Is there a complete gap above band 4 of a square lattice with plane group p4gm?

An atom in the infinite continuum has H = −∇² + V with

V = (cos 2x + cos 2y) − 1.5 (sin 2x sin y − sin x sin 2y).

Lengths are in units of a/2π and energies of (2πħ/a)²/2m, for a square of side a. Reciprocal vectors G = (h, j) have integer entries, and |G|² = h² + j². Bound Δ = min E₅(k) − max E₄(k), over the whole Brillouin zone of the primitive cell.

Bounds are rounded outwards (lower ones down, upper ones up), and squared distances are rounded up. Percentages and bounds on Δ come from the printed numbers, unless marked “before rounding” or “by slope”.

Term by term V ≥ −(1×2 + 1.5×2) = −5, and subdividing the cell proves V ≥ v = −3.38. Treated as separate oscillators (uncertified), the wells give Δ ≈ 3.5.

well at (in units of π) | per primitive cell | V | curvatures κ | quanta √(2κ) | lowest level
(0.37, 0.63) | 4 | −3.38 | 6.12, 9.39 | 3.50, 4.33 | 0.54

Symmetry and time reversal leave 1/8 of the zone, a triangle with corners Γ = (0, 0), X = (1/2, 0) and M = (1/2, 1/2), where |k|² ≤ 1/2. Plane waves up to a cutoff give upper bounds. On the rest H(k) ≥ d(G) = (|G| − |k|max)² − 3.38. If every d exceeds 2, subtracting Σ V|G⟩⟨G|V/(d − 2) over them (Schur) gives a lower matrix, whose levels below 2 are lower bounds at every k. Where a coarse search puts the edges, the two matrices give:

G² up to | waves | least d | E₄ at Γ | E₅ at Γ
2 | 9 | (√4 − 0.707)² − 3.38 ≈ −1.7 | ≤ 0.46, no lower bound | ≤ 1.51, no lower bound
5 | 21 | (√8 − 0.707)² − 3.38 ≈ 1.1 | ≤ 0.33, no lower bound | ≤ 1.38, no lower bound
13 | 45 | (√16 − 0.707)² − 3.38 ≈ 7.5 | [0.1581, 0.1639] | [1.2897, 1.2930]
29 | 97 | (√32 − 0.707)² − 3.38 ≈ 21.1 | [0.16121, 0.16130] | [1.29154, 1.29155]

With 97 waves, the symmetry points and corners show that Δ ≤ 1.3 − 0.16 = 1.14:

k | levels for V = 0 | lower bands, roughly | E₄ | E₅
Γ | 0, 1 (×4) | −0.5, −0.1, −0.1 | [0.16, 0.17] | [1.29, 1.30]
X | 1/4 (×2), 5/4 (×4) | −0.3, −0.3, 0.05 | [0.04, 0.05] | [1.57, 1.58]
M | 1/2 (×4), 5/2 (×8) | −0.2, −0.2, −0.2 | [−0.17, −0.16] | [1.93, 1.94]

In between, use that H(k) − |k|² is affine in k. Cut the domain into six cells and freeze the four lowest states of each centre. Their top Ritz value is at least E₄ and convex in k, so the corners prove E₄ ≤ 0.18:

corners | top Ritz value there
Γ, (1/8, 0), (1/8, 1/8) | 0.18, 0.17, 0.17
(1/8, 0), (1/4, 0), (1/8, 1/8) | 0.17, 0.15, 0.17
(1/8, 1/8), (1/4, 0), (1/4, 1/4) | 0.16, 0.17, 0.13
(1/4, 0), X, (1/4, 1/4) | 0.16, 0.11, 0.15
(1/4, 1/4), X, (1/2, 1/4) | 0.13, 0.13, 0.00
(1/4, 1/4), (1/2, 1/4), M | 0.14, −0.01, −0.13

For E₅, cut the domain afresh, and in each cell add to the lower matrix a large multiple of the projector on the centre's four lowest states. That has rank four, so the least eigenvalue μ is still at most E₅. For any point c, μ − |k − c|² is concave in k, so its least value at the corners bounds the whole cell. With rounded entries this gives E₅ ≥ 1.28:

corners | μ there | c | squared distance to c | least difference
Γ, (1/8, 0), (1/16, 1/16) | 1.28, 1.31, 1.30 | Γ | 0, 0.02, 0.01 | 1.28
(1/16, 1/16), (1/8, 0), (1/8, 1/8) | 1.30, 1.31, 1.34 | (1/16, 1/16) | 0, 0.01, 0.01 | 1.30
(1/8, 0), (1/4, 0), (1/8, 1/8) | 1.31, 1.38, 1.34 | (1/8, 0) | 0, 0.02, 0.02 | 1.31
(1/8, 1/8), (1/4, 0), (1/4, 1/4) | 1.34, 1.36, 1.50 | (0.15, 0.1) | 0.01, 0.02, 0.04 | 1.33
(1/4, 0), X, (1/4, 1/4) | 1.38, 1.54, 1.48 | (1/4, 0) | 0, 0.07, 0.07 | 1.38
(1/4, 1/4), X, M | 1.51, 1.45, 1.87 | (0.44, 0.06) | 0.08, 0.01, 0.20 | 1.43

Conversely, E₄ ≥ 0.161219 at Γ and E₅ ≤ 1.291548 there too, so Δ ≤ 1.130329. The slack is the distance to that, as a share of its size. Now bisect the worst cell repeatedly, each half keeping its parent's bound if that is better. Here the corner values and distances aren't rounded. For comparison, the last column uses only that √(E + 3.38) has slope at most 1 in k, with at least as many cells.

cells | max E₄ ≤ | min E₅ ≥ | Δ ≥ | slack | time | Δ ≥, by slope
1 + 1 | 0.42 | 1.15 | 0.73 | 35% | 12 ms | −1.60
6 + 6 | 0.178 | 1.285 | 1.107 | 2.1% | 91 ms | 0.00
24 + 24 | 0.16175 | 1.29154 | 1.12979 | 0.048% | 0.4 s | 0.67
100 + 24 | 0.161300 | 1.291544 | 1.130244 | 0.0075% | 0.8 s | 0.96

So 1.130244 ≤ Δ ≤ 1.130329, and the gap is complete. Before rounding, the cutoff's uncertainty in the two levels behind the upper bound makes up nearly all of this interval. Discarding the cells whose bounds rule them out puts the maximum within 0.05 of Γ and the minimum within 0.002 of Γ, up to symmetry. The oscillator estimate is about 3.1 times the gap.

The same proof at other depths gives:

V scaled by | max E₄ | min E₅ | Δ
0.25 | [1.19, 1.21] | [1.11, 1.12] | [−0.10, −0.07]
0.5 | [0.91, 0.92] | [1.20, 1.21] | [0.28, 0.30]
0.75 | [0.56, 0.57] | [1.26, 1.27] | [0.69, 0.71]
1 | [0.161219, 0.161300] | [1.291544, 1.291548] | [1.130244, 1.130329]

The gap opens between 0.25 and 0.5 times this depth.